A sum of squares for seven Pauli strings on three qubits

Each site has a spin ½ with Pauli matrices X, Y, Z, and a string is a product of these. Enclose the lowest eigenvalue E₀ of
  (a) H = −Z₂ − Y₁X₂ − 2Z₁Z₂ + X₁Y₂ − 2Z₁X₃ − 2X₂Z₃ + X₁X₂Z₃
  (b) H = Z₂ − Y₁X₂ + Z₁Z₂ + X₁Y₂ − Z₁X₃ − X₂Z₃ − X₁X₂Z₃
  (c) H = 2Z₂ + Y₁X₂ + 3Z₁Z₂ + 2X₁Y₂ − 3Z₁X₃ + 2X₂Z₃ − 4X₁X₂Z₃

Bounds are rounded outwards (lower ones down, upper ones up). Unless stated otherwise, percentages come from the rounded numbers as printed.

(a) Giving each term its own lowest eigenvalue, E₀ ≥ −10. The aim is to write the energy as a constant plus squares A†A, whose means cannot be negative. In A†A, two strings with real coefficients leave a cross term only if they commute, and a relative factor i reverses that. Take
  A₁ = 6Z₁Z₂ − 3iZ₁Y₂Z₃ − 5Z₂X₃
    A₁†A₁ = 70 − 36X₂Z₃ − 60Z₁X₃
  A₂ = Z₁ + 7X₁ + 2Y₂ − 2iZ₁X₂ + 8iY₁Z₂ + 2Y₁Y₂Z₃
    A₂†A₂ = 126 + 4Z₁Y₂ + 16X₁Z₂ + 60X₁Y₂ − 60Y₁X₂ − 120Z₁Z₂ + 8Y₁Z₃ − 32X₂Z₃
  A₃ = 11 − 8Z₂ + 8X₁X₂Z₃ − iZ₁X₂ + 3iY₂Z₃
    A₃†A₃ = 259 − 176Z₂ + 176X₁X₂Z₃ − 16Z₁Y₂ − 48X₂Z₃ − 16Y₁Z₃ − 48X₁Z₂
Let W = 6A₁†A₁ + 3A₂†A₂ + A₃†A₃, and compare it with the energy term by term:
operator | coefficient in W | in 180H
Z₂ | −176 | −180
Y₁X₂ | 3·(−60) = −180 | −180
Z₁Z₂ | 3·(−120) = −360 | −360
X₁Y₂ | 3·60 = 180 | 180
Z₁X₃ | 6·(−60) = −360 | −360
X₂Z₃ | 6·(−36) + 3·(−32) − 48 = −360 | −360
X₁X₂Z₃ | 176 | 180
Z₁Y₂ | 3·4 − 16 = −4 | 0
X₁Z₂ | 3·16 − 48 = 0 | 0
Y₁Z₃ | 3·8 − 16 = 8 | 0
1 | 6·70 + 3·126 + 259 = 1057 | 0
So 180H = W − 1057 − 4Z₂ + 4X₁X₂Z₃ + 4Z₁Y₂ − 8Y₁Z₃. As ⟨W⟩ ≥ 0 and no string's mean exceeds 1 in size, E₀ ≥ (−1057 − 4 − 4 − 4 − 8)/180 = −359/60 ≥ −5.9834.

For an upper bound, take the state (unnormalized, with Z = 1 on ↑):
  6|↑↑↑⟩ + 6|↑↑↓⟩ + |↑↓↑⟩ − |↑↓↓⟩ − |↓↑↑⟩ − |↓↑↓⟩ − 3|↓↓↑⟩ + 3|↓↓↓⟩ on sites 1, 2 and 3, with ⟨Z₂⟩ = 27/47, ⟨X₁Y₂⟩ = ⟨Y₁X₂⟩ = 0, ⟨Z₁Z₂⟩ = ⟨Z₁X₃⟩ = 43/47, ⟨X₂Z₃⟩ = 18/47, ⟨X₁X₂Z₃⟩ = −38/47
This gives ⟨H⟩ = −27/47 − 2·(43/47) − 2·(43/47) − 2·(18/47) − 38/47 = −273/47 ≤ −5.8085.

Hence −5.9834 ≤ E₀ ≤ −5.8085, a gap of 3.0% of the trial energy's depth below the spectrum's mean (at 0). Numerically (uncertified) E₀ ≈ −5.8651, so the lower bound has 68% of the slack. Of the unrounded lower bound's slack in the ground state, in shares rounded to add up, the squares in turn hold 13%, 25%, under 1%, and the leftover terms 62%.

(b) Term by term, E₀ ≥ −7. Take
  A₁ = 3 − 10Y₁X₂ − 3Z₁Z₂ + 3iY₁Y₂ − 3iZ₁Z₃ + 3iX₁X₂X₃ + 3Y₁Z₃
    A₁†A₁ = 154 − 60Y₁X₂ − 18Z₁Z₂ + 18Y₁Z₃ + 60X₁Y₂ + 60Z₂ − 60X₁X₂Z₃ − 60Z₁X₃ − 60X₂Z₃ − 18Z₁Z₂X₃ + 18Y₁X₂Y₃ + 18X₁
  A₂ = 4X₁X₂Z₃ − iZ₁X₂ − iZ₁Y₂Z₃ − 4Y₁Y₂Z₃
    A₂†A₂ = 34 − 8Y₁Z₃ + 32Z₁Z₂ − 8X₁
  A₃ = 2X₁X₂Y₃ + 2iZ₂X₃ + 3iY₁Y₂Z₃
    A₃†A₃ = 17 + 12Z₁Z₂X₃ − 12Y₁X₂Y₃
Let W = 4A₁†A₁ + 9A₂†A₂ + 6A₃†A₃:
operator | in W | in 240H
Z₂ | 4·60 = 240 | 240
Y₁X₂ | 4·(−60) = −240 | −240
Z₁Z₂ | 4·(−18) + 9·32 = 216 | 240
X₁Y₂ | 4·60 = 240 | 240
Z₁X₃ | 4·(−60) = −240 | −240
X₂Z₃ | 4·(−60) = −240 | −240
X₁X₂Z₃ | 4·(−60) = −240 | −240
Y₁Z₃ | 4·18 + 9·(−8) = 0 | 0
Z₁Z₂X₃ | 4·(−18) + 6·12 = 0 | 0
Y₁X₂Y₃ | 4·18 + 6·(−12) = 0 | 0
X₁ | 4·18 + 9·(−8) = 0 | 0
1 | 4·154 + 9·34 + 6·17 = 1024 | 0
So 240H = W − 1024 + 24Z₁Z₂. Thus E₀ ≥ (−1024 − 24)/240 = −131/30 ≥ −4.3667.

For an upper bound, take the state:
  |↑↑↑⟩ − |↑↑↓⟩ + 7|↑↓↑⟩ + (7 + 2i)|↑↓↓⟩ + (3 + 3i)|↓↑↑⟩ + (−3 + 2i)|↓↑↓⟩ + (1 + i)|↓↓↑⟩ + (1 − i)|↓↓↓⟩ on sites 1, 2 and 3, with ⟨Z₂⟩ = −73/139, ⟨X₁Y₂⟩ = −78/139, ⟨Y₁X₂⟩ = 86/139, ⟨Z₁Z₂⟩ = −127/139, ⟨Z₁X₃⟩ = 102/139, ⟨X₂Z₃⟩ = 50/139, ⟨X₁X₂Z₃⟩ = 80/139
This gives ⟨H⟩ = −73/139 − 86/139 − 127/139 − 78/139 − 102/139 − 50/139 − 80/139 = −596/139 ≤ −4.2877.

Hence −4.3667 ≤ E₀ ≤ −4.2877, a gap of 1.8% of the trial energy's depth below the spectrum's mean (at 0). Numerically E₀ ≈ −4.3130, so the lower bound has 68% of the slack. The squares hold 37%, 18%, 33%, and the leftover terms 12%.

(c) Term by term, E₀ ≥ −17. Take
  A₁ = 4Z₁Z₂ + 9Z₁ − 8iY₁X₂Z₃
    A₁†A₁ = 161 + 72Z₂ − 144X₁X₂Z₃
  A₂ = 2X₁X₂Z₃ + 6X₁ + 2Y₂ − 3iY₁Z₂ + 3iY₁X₃
    A₂†A₂ = 62 + 24X₂Z₃ + 24X₁Y₂ + 36Z₁Z₂ − 36Z₁X₃ + 12Y₁X₂ − 18Z₂X₃
Let W = A₁†A₁ + 3A₂†A₂:
operator | in W | in 36H
Z₂ | 72 | 72
Y₁X₂ | 3·12 = 36 | 36
Z₁Z₂ | 3·36 = 108 | 108
X₁Y₂ | 3·24 = 72 | 72
Z₁X₃ | 3·(−36) = −108 | −108
X₂Z₃ | 3·24 = 72 | 72
X₁X₂Z₃ | −144 | −144
Z₂X₃ | 3·(−18) = −54 | 0
1 | 161 + 3·62 = 347 | 0
So 36H = W − 347 + 54Z₂X₃. Thus E₀ ≥ (−347 − 54)/36 = −401/36 ≥ −11.1389.

For an upper bound, take the state:
  |↑↑↑⟩ − |↑↑↓⟩ − 6|↑↓↑⟩ − 6|↑↓↓⟩ − 4|↓↑↑⟩ + 4|↓↑↓⟩ + |↓↓↑⟩ + |↓↓↓⟩ on sites 1, 2 and 3, with ⟨Z₂⟩ = ⟨X₂Z₃⟩ = −10/27, ⟨X₁Y₂⟩ = ⟨Y₁X₂⟩ = 0, ⟨Z₁Z₂⟩ = −25/27, ⟨Z₁X₃⟩ = ⟨X₁X₂Z₃⟩ = 25/27
This gives ⟨H⟩ = 2·(−10/27) + 3·(−25/27) − 3·(25/27) + 2·(−10/27) − 4·(25/27) = −290/27 ≤ −10.7407.

Hence −11.1389 ≤ E₀ ≤ −10.7407, a gap of 3.7% of the trial energy's depth below the spectrum's mean (at 0). Numerically E₀ ≈ −10.8418, so the lower bound has 75% of the slack. The squares hold 18%, 77%, and the leftover terms 5%.